Testing a trial state with one node for a cosh-type well on the line

A particle on the line has H = −d²/dx² + V with V = cosh²x − 16 sech⁴x (ħ²/2m = 1). E₀ < E₁ < … are its levels among even states. Put y = sech²x ∈ (0, 1], so that y′ = −2y tanh x, tanh²x = 1 − y and V = 1/y − 16y². The state ψ = (y − 5/6)φ with φ = sech⁵x has as many nodes as the eigenfunction of E₁, and mean energy C. Prove or refute the claim E₁ ≤ C.

Bounds are rounded outwards (lower ones down, upper ones up), and C is rounded towards E₁. Gaps and percentages come from the rounded numbers as printed.

The variational principle covers the trial state only if it is orthogonal to the exact lowest state. Here ψ′/φ = (25/6 − 7y) tanh x. Averaging over the normalized φ², ⟨yⁿ⁺¹⟩/⟨yⁿ⟩ = 2(n + 5)/(2n + 11), so ⟨1/y⟩ = 9/8, ⟨y⟩ = 10/11, ⟨y²⟩ = 120/143, ⟨y³⟩ = 112/143 and ⟨y⁴⟩ = 1792/2431. Then
  norm = ⟨25/36 − 5y/3 + y²⟩ = 25/36 − 50/33 + 120/143 = 95/5148
  kinetic = ⟨625/36 − 2725y/36 + 322y²/3 − 49y³⟩ = 625/36 − 13625/198 + 12880/143 − 5488/143 = 1237/5148
  potential = ⟨25/(36y) − 5/3 + y − 100y²/9 + 80y³/3 − 16y⁴⟩ = 25/32 − 5/3 + 10/11 − 4000/429 + 8960/429 − 28672/2431 = −16249/77792
so C = (1237/5148 − 16249/77792)/(95/5148) = 21991/12920 < 1.71.

The Pöschl–Teller potential V₀ = −3445y/144 has levels eₙ = −(53/12 − 2n)² for n < 53/24, and a continuum from 0. Since
  y(V − V₀ − 1285/144) = 1 − 1285y/144 + 3445y²/144 − 16y³ = (1 − y)[16(y − 1/4)² + 11y/144] ≥ 0
min–max gives E₁ ≥ −841/144 + 1285/144 = 37/12. That exceeds C, so the claim is false.

A second Ritz value is always an upper bound. Take φ = (sech x)^(5/2) and the orthogonal χ = (y − 5/6)φ. Matrix elements are taken as (g, Hh) = ∫(g′h′ + Vgh). Averaging over the normalized φ², ⟨yⁿ⁺¹⟩/⟨yⁿ⟩ = (2n + 5)/(2(n + 3)), so ⟨1/y⟩ = 4/3, ⟨y⟩ = 5/6, ⟨y²⟩ = 35/48, ⟨y³⟩ = 21/32 and ⟨y⁴⟩ = 77/128. Then
  (φ, Hφ) = ⟨1/y + 25/4 − 25y/4 − 16y²⟩ = 4/3 + 25/4 − 125/24 − 35/3 = −223/24
  (φ, Hχ) = ⟨−5/(6y) − 101/24 + 395y/24 + 25y²/12 − 16y³⟩ = −10/9 − 101/24 + 1975/144 + 875/576 − 21/2 = −337/576
  (χ, Hχ) = ⟨25/(36y) + 385/144 − 3181y/144 + 251y²/9 + 77y³/12 − 16y⁴⟩ = 25/27 + 385/144 − 15905/864 + 8785/432 + 539/128 − 77/8 = 389/3456
  ‖χ‖² = ⟨25/36 − 5y/3 + y²⟩ = 25/36 − 25/18 + 35/48 = 5/144
The Ritz values solve (E + 223/24)(E − 389/120) = 113569/11520, so E₀ ≤ −121/40 − √((94/15)² + 113569/11520) < −10.03 and E₁ ≤ −121/40 + √((94/15)² + 113569/11520) < 3.99.

So 3.08 ≤ E₁ ≤ 3.99, a gap of 6.5% of the spacing E₁ − E₀ (13.9). Numerically (uncertified) E₁ ≈ 3.873. On the same scale the lower bound misses it by 5.7%, and the upper by 0.84%.